Weighted Anderson clusters for a spin-½ Heisenberg branched chain with six sites and one pendant spin per cell

Each cell n ∈ ℤ has spins aₙ, bₙ, cₙ, dₙ, fₙ and gₙ of length ½ (ħ = 1), and

H = Σₙ [aₙ·bₙ + aₙ·cₙ + gₙ·aₙ₊₁ + bₙ·dₙ + 2 (cₙ·fₙ + fₙ·gₙ)].

Bound the ground-state energy per cell, e, by sharing each coupling among its copies in a finite cluster, equally and then optimally.

Gaps and percentage ranges come from the printed, rounded bounds, and the ranges are rounded outwards (lower ends down, upper ends up).

If the translates of K add up to H, then e is at least K's lowest level. All bounds are verified and rounded outwards. On the consecutive sites a₁, b₁, c₁, d₁, f₁, g₁, a₂ (written a₁…a₂), equal shares give

K = a₁·b₁ + a₁·c₁ + g₁·a₂ + b₁·d₁ + 2 (c₁·f₁ + f₁·g₁).

The sectors of K begin at −3.733 for total spin ½ (14 multiplets), −2.853 for 3/2 (14), −1.230 for 5/2 (6) and 2 for 7/2 (1). So e ≥ −3.733.

On f₁…a₃, equal shares give

K = a₂·b₂ + a₂·c₂ + (1/2) (g₁·a₂ + g₂·a₃) + b₂·d₂ + 2 c₂·f₂ + f₁·g₁ + f₂·g₂.

The sectors of K begin at −3.8743 for total spin ½ (42 multiplets), −3.314 for 3/2 (48), −2.249 for 5/2 (27), −0.669 for 7/2 (8) and 2 for 9/2 (1). So e ≥ −3.875.

The lowest multiplet has ⟨g₁·a₂⟩ = −0.15 and ⟨g₂·a₃⟩ = −0.62; ⟨f₁·g₁⟩ = −0.72 and ⟨f₂·g₂⟩ = −0.27. To first order, moving part of a positive coupling to a copy with a higher mean raises the level. Optimizing and rounding gives

K = a₂·b₂ + a₂·c₂ + 0.5 g₁·a₂ + 0.5 g₂·a₃ + b₂·d₂ + 2 c₂·f₂ + 0.25 f₁·g₁ + 1.75 f₂·g₂.

The sectors of K begin at −3.663 for total spin ½, −3.346 for 3/2, −2.696 for 5/2, −1.018 for 7/2 and 2 for 9/2. So e ≥ −3.663. This cluster's −3.659 in the table below uses the shares before rounding.

Matrix-product states of bond dimension χ give e ≤ −3.200 (χ = 2), −3.530 (χ = 4), −3.573 (χ = 8), −3.580 (χ = 16) and −3.581 (χ = 48). For 13 of the 37 clusters tried, picked by their results, the table has the lower bound with equal shares, that level's total spin, and the bound with optimized shares. A gap is the distance to −3.581 as a fraction of |e| ≈ 3.581.

cluster | spins | states | equal shares | total spin | gap | optimized | gap | time
a₁…a₂ | 7 | 128 | −3.733 | ½ | 4.2% | −3.733 | 4.2% | 0.02 s
a₁…b₂ | 8 | 256 | −3.870 | 0 | 8.1% | −3.733 | 4.2% | 0.02 s
b₁…c₂ | 8 | 256 | −3.919 | 1 | 9.4% | −3.919 | 9.4% | 0.01 s
c₁…d₂ | 8 | 256 | −3.764 | degenerate | 5.1% | −3.764 | 5.1% | 0.01 s
d₁…f₂ | 8 | 256 | −4.176 | degenerate | 17% | −4.176 | 17% | 0.01 s
f₁…g₂ | 8 | 256 | −3.799 | 0 | 6.1% | −3.731 | 4.2% | 0.02 s
g₁…a₃ | 8 | 256 | −3.715 | 0 | 3.7% | −3.713 | 3.7% | 0.02 s
f₁…a₃ | 9 | 512 | −3.875 | ½ | 8.2% | −3.659 | 2.2% | 0.04 s
c₁…g₂ | 10 | 1024 | −3.700 | degenerate | 3.3% | −3.643 | 1.7% | 0.04 s
c₁…a₃ | 11 | 2048 | −3.708 | ½ | 3.5% | −3.643 | 1.7% | 0.1 s
a₁…g₂ | 12 | 4096 | −3.705 | 0 | 3.5% | −3.642 | 1.7% | 0.2 s
a₁…a₃ | 13 | 8192 | −3.674 | ½ | 2.6% | −3.621 | 1.1% | 0.3 s
g₁…a₄ | 14 | 16384 | −3.668 | 0 | 2.4% | −3.621 | 1.1% | 1 s

So −3.621 ≤ e ≤ −3.581. The lower bound comes from the row g₁…a₄, whose shares are listed below. Optimized, f₁…a₃ already beats the −3.668 of 14 spins with equal shares. The cluster d₁…f₂, which cuts b₁·d₁, c₁·f₁ on the left and f₂·g₂ on the right, leaves an optimized gap of 0.595, which is 4.5 times the 0.132 of g₁…a₃, which cuts f₁·g₁ on the left and a₃·b₃, a₃·c₃ on the right.

On g₁…a₄, the rounded shares below, listed from left to right, prove e ≥ −3.621. At the optimum, some state of the lowest level gives all copies of a term one mean. The means are uncertified.

term | copies' means at equal shares | new shares | common mean at the optimum | trial state
aₙ·bₙ | −0.27, −0.31 | 0.17, 0.83 | −0.281 | −0.278
aₙ·cₙ | −0.32, −0.34 | 0.26, 0.74 | −0.368 | −0.361
gₙ·aₙ₊₁ | −0.53, −0.35, −0.49 | 0.02, 0.84, 0.14 | −0.385 | −0.357
bₙ·dₙ | −0.67, −0.64 | 0.2, 0.8 | −0.658 | −0.660
cₙ·fₙ | −0.48, −0.50 | 1.02, 0.98 | −0.485 | −0.480
fₙ·gₙ | −0.49, −0.46 | 1.26, 0.74 | −0.479 | −0.482

The classical energy is −2, so fluctuations deepen it by 79.0 to 81.1%. Linear spin-wave theory gives −3.4144, above [−3.621, −3.581].

With coupling J on cₙ·fₙ and fₙ·gₙ, the cluster f₁…a₃ has these rounded best shares. The upper bounds use χ ≤ 16.

J | equal-share bound | shares of gₙ·aₙ₊₁ | fₙ·gₙ | e ≥ | e ≤
0.5 | −2.346 | 0.9, 0.1 | 0.3, 0.2 | −2.248 | −2.209
1 | −2.797 | 0.75, 0.25 | 0.25, 0.75 | −2.701 | −2.640
3 | −5.017 | 0.5, 0.5 | 0.25, 2.75 | −4.641 | −4.552
4 | −6.179 | 0.5, 0.5 | 0.25, 3.75 | −5.629 | −5.536